The scattering length of the potential e^(−r) + 4e^(−4r) in the s wave, bounded by its Born series

In the continuum in three dimensions, H = −∇² + g v(r) (ħ = 1, mass ½), with v(r) = e^(−r) + 4e^(−4r). At zero energy and ℓ = 0 the radial function R approaches 1 − a/r. How tightly do N Born terms confine a at g = −1.14 and g = 30, and what changes with v multiplied by e^(−r)?

Bounds are rounded outwards (lower ones down, upper ones up), as is the limit on the eigenvalues x, but coefficients in formulas go to the nearest. Percentages, except shares of μ, come from the printed numbers.

Expand r R = Σ(−g)ⁿfₙ from the free solution f₀ = r. Later orders are bounded and solve −fₙ₊₁″ = v fₙ with fₙ₊₁(0) = 0. Then a = m₀g − m₁g² + m₂g³ − …, with mₙ = fₙ₊₁(∞).

v f₀ = r e^(−r) + 4r e^(−4r)
f₁ = 17/8 − (2 + r)e^(−r) − (1/8 + r/4)e^(−4r)
m₀ = 17/8 = 2.125
v f₁ = 17e^(−r)/8 − (2 + r)e^(−2r) + 17e^(−4r)/2 − (65/8 + 17r/4)e^(−5r) − (1/2 + r)e^(−8r)
f₂ = 48049/32000 − 17e^(−r)/8 + (3/4 + r/4)e^(−2r) − 17e^(−4r)/32 + (393/1000 + 17r/100)e^(−5r) + (3/256 + r/64)e^(−8r)
m₁ = 48049/32000 ≈ 1.501531
v f₂ = 48049e^(−r)/32000 − 17e^(−2r)/8 + (3/4 + r/4)e^(−3r) + 48049e^(−4r)/8000 − 289e^(−5r)/32 + (3393/1000 + 117r/100)e^(−6r) − 17e^(−8r)/8 + (50679/32000 + 1113r/1600)e^(−9r) + (3/64 + r/16)e^(−12r)
f₃ = 1835143/1555200 − 48049e^(−r)/32000 + 17e^(−2r)/32 − (11/108 + r/36)e^(−3r) − 48049e^(−4r)/128000 + 289e^(−5r)/800 − (1261/12000 + 13r/400)e^(−6r) + 17e^(−8r)/512 − (166877/7776000 + 371r/43200)e^(−9r) − (11/27648 + r/2304)e^(−12r)
m₂ = 1835143/1555200 ≈ 1.180005
m₃ ≈ 0.9443888, m₄ ≈ 0.7587152, m₅ ≈ 0.6100684, m₆ ≈ 0.4906408

These are moments of a positive measure μ on the eigenvalues x of the Birman–Schwinger kernel K = √v (−∇²)⁻¹ √v, and a = ∫ g dμ/(1 + gx). Here Tr K = 5/4 = 1.25 and Tr K² = 553/800 = 0.69125, which exceeds each x², so 0 < x < 1/1.2. For g > −1.2, Jensen's inequality for dμ shows that (17g/8)/(1 + 48049g/68000) is below a for repulsion and above it for attraction. For x dμ it gives a ≤ 17g/8 − (48049g²/32000)/(1 + 0.785867g). For (1 − 1.2x)dμ, whose mean is (m₁ − 1.2m₂)/(m₀ − 1.2m₁) ≈ 0.264653, it gives a ≥ 0.473556g/(1 + 0.264653g) + 1.65144g/(1 + 5g/6). With m₀m₂ − m₁² ≈ 0.25291, m₀m₃ − m₁m₂ ≈ 0.23501 and m₁m₃ − m₂² ≈ 0.025619, the two-point Gauss rule sharpens the first formula to (17g/8 + 0.473063g²)/(1 + 0.929221g + 0.101294g²). Decimals are shown rounded, while these formulas, the Born sums and the bounds use unrounded ones. The tables use such rules for N moments, fixing nodes at the ends of the range as needed (Radau, Lobatto), and gaps are relative to a as found by direct integration.

At g = −1.14 the sector has no bound state, since 1.14 < 1.2:
N | Born sum | lower | upper | gap
1 | −2.422 | −48.5 | −2.4 | 182%
2 | −4.374 | −41.5 | −12.4 | 115%
3 | −6.122 | −38.5 | −21.1 | 69%
4 | −7.717 | −35.9 | −24.99 | 43%
5 | −9.178 | −28.8 | −25.267 | 14%
6 | −10.52 | −25.64 | −25.28782 | 1.4%
7 | −11.74 | −25.300 | −25.288402 | 0.046%
Direct integration (uncertified) gives −25.288424, so the four-term sum misses by 69% and the Gauss rule by 1.2%.

At g = 30 the series diverges, its radius being below m₀/m₁ ≈ 1.415:
N | Born sum | lower | upper | gap
1 | 63.75 | 2.45 | 63.8 | 1350%
2 | −1288 | 2.87 | 11.78 | 196%
3 | 30570 | 3.49 | 8.77 | 116%
4 | −734400 | 4.07 | 7.52 | 76%
5 | 1.770×10⁷ | 4.12 | 5.02 | 20%
6 | −4.270×10⁸ | 4.476 | 4.97 | 11%
7 | 1.030×10¹⁰ | 4.482 | 4.598 | 2.5%
Direct integration (uncertified) gives 4.556, so the upper bound has 86% of the slack at N = 4.

With v multiplied by e^(−r):
v f₀ = r e^(−2r) + 4r e^(−5r)
f₁ = 157/500 − (1/4 + r/4)e^(−2r) − (8/125 + 4r/25)e^(−5r)
m₀ = 157/500 = 0.314
v f₁ = 157e^(−2r)/500 − (1/4 + r/4)e^(−4r) + 157e^(−5r)/125 − (133/125 + 29r/25)e^(−7r) − (32/125 + 16r/25)e^(−10r)
f₂ = 2002691/27440000 − 157e^(−2r)/2000 + (3/128 + r/64)e^(−4r) − 157e^(−5r)/3125 + (1221/42875 + 29r/1225)e^(−7r) + (12/3125 + 4r/625)e^(−10r)
m₁ = 2002691/27440000 ≈ 0.07298437
m₂ ≈ 0.01913356, m₃ ≈ 0.005117562
Now Tr K = 41/100 = 0.41 and Tr K² = 75169/980000 ≈ 0.076703, so 0 < x < 1/3.6. For g > −3.6, 0.0720107g/(1 + 0.0800592g) + 0.241989g/(1 + 5g/18) ≤ a ≤ 157g/500 − 0.0729844g²/(1 + 0.262160g). At g = −1.14 that is −0.49405 ≤ a ≤ −0.49324, around the integrated −0.4936160, a gap of 0.16% instead of 69%. The Gauss rule (157g/500 + 0.0240260g²)/(1 + 0.308950g + 0.0108757g²) gives a ≤ −0.4936102. Numerically, the largest x is 1/3.720 instead of 1/1.243, and its share of μ 84% instead of 85%.